Inner projections for two particles in a one-dimensional trap, with softened dipolar repulsion

Two particles in ℝ have H = ½(p₁² + p₂² + r₁² + r₂²) + V in oscillator units, with V = 1/(1 + r³) at distance r. E is the lowest level with odd relative parity (as for polarized fermions) and an unexcited centre of mass.

Bounds are rounded outwards (lower ones down, upper ones up). Gaps come from the printed numbers.

Write the state as f(r) times the free r exp(−r²/4). On f, H = 2 + K + V, and means ⟨…⟩ have the weight r² exp(−r²/2). Here Krᵏ = k rᵏ − k(k + 1) rᵏ⁻², so Kr² = −6 + 2r² and Kr³ = −12r + 3r³. Its levels are 0, 2, 4, … ⟨Krᵏ⟩ = 0 and ⟨r⟩ = μ = 2√(2/π) ≈ 1.595769 give ⟨r²⟩ = 3, ⟨r³⟩ = 4μ, ⟨r⁴⟩ = 15, ⟨r⁵⟩ = 24μ, ⟨r⁶⟩ = 105, ⟨r⁷⟩ = 192μ, ⟨r⁸⟩ = 945 and ⟨r⁹⟩ = 1920μ.

Schwarz's inequality gives V ≥ |g⟩⟨g|/⟨g²/V⟩ for any g. Choosing g = (K − ε)f makes this weaker repulsion solvable: it lifts as many of K's levels above ε as the quadratic form G = ⟨fg⟩ + ⟨g²/V⟩ has negative directions. Try f = 1, with Kf = 0 and 1/V = 1 + r³:
⟨(1 + r³)f²⟩ = ⟨1 + r³⟩ = 1 + 4μ.
So G ≈ 7.3831ε² − ε, negative from 0 to 0.135. Hence E − 2 ≥ 0.135.

At ε = 0.255, one level must be lifted:
f = 1 + 0.065r² − 0.0097r³
g = −0.645 + 0.1164r + 0.113425r² − 0.0266265r³
⟨fg⟩ ≈ ⟨−0.645 + 0.1164r + 0.0715r² − 0.012804r³ + 0.00624355r⁴ − 0.00283095r⁵ + 0.000258277r⁶⟩ ≈ −0.31413
⟨g²/V⟩ ≈ ⟨0.416025 − 0.150156r − 0.132769r² + 0.476779r³ − 0.143489r⁴ − 0.13881r⁵ + 0.0614625r⁶ + 0.00666658r⁷ − 0.00604022r⁸ + 0.000708971r⁹⟩ ≈ 0.31319.
G ≈ −0.00094 < 0, so E − 2 ≥ 0.255. Bazley's projection on 1, 2, 4, 8 and 16 of K's eigenfunctions gives 0.135, 0.207, 0.259, 0.2756 and 0.276769.

Building f from the first n of 1, r², r³, …, with Rayleigh–Ritz in the same, encloses E − 2. Gaps are relative to V's shift of this level, about 0.277.
n | lower | upper | gap | time
2 | 0.207 | 0.281 | 27% | 8 ms
3 | 0.255 | 0.278 | 8.3% | 9 ms
4 | 0.2732 | 0.2769 | 1.3% | 10 ms
6 | 0.27632 | 0.27682 | 0.18% | 20 ms
8 | 0.27667 | 0.27681 | 0.051% | 30 ms
12 | 0.2767975 | 0.2768056 | 0.0029% | 80 ms
16 | 0.27680533 | 0.27680557 | 8.7×10⁻⁵% | 0.12 s
24 | 0.2768055583 | 0.2768055615 | 1.2×10⁻⁶% | 0.28 s
So 2.2768055583 ≤ E ≤ 2.2768055615.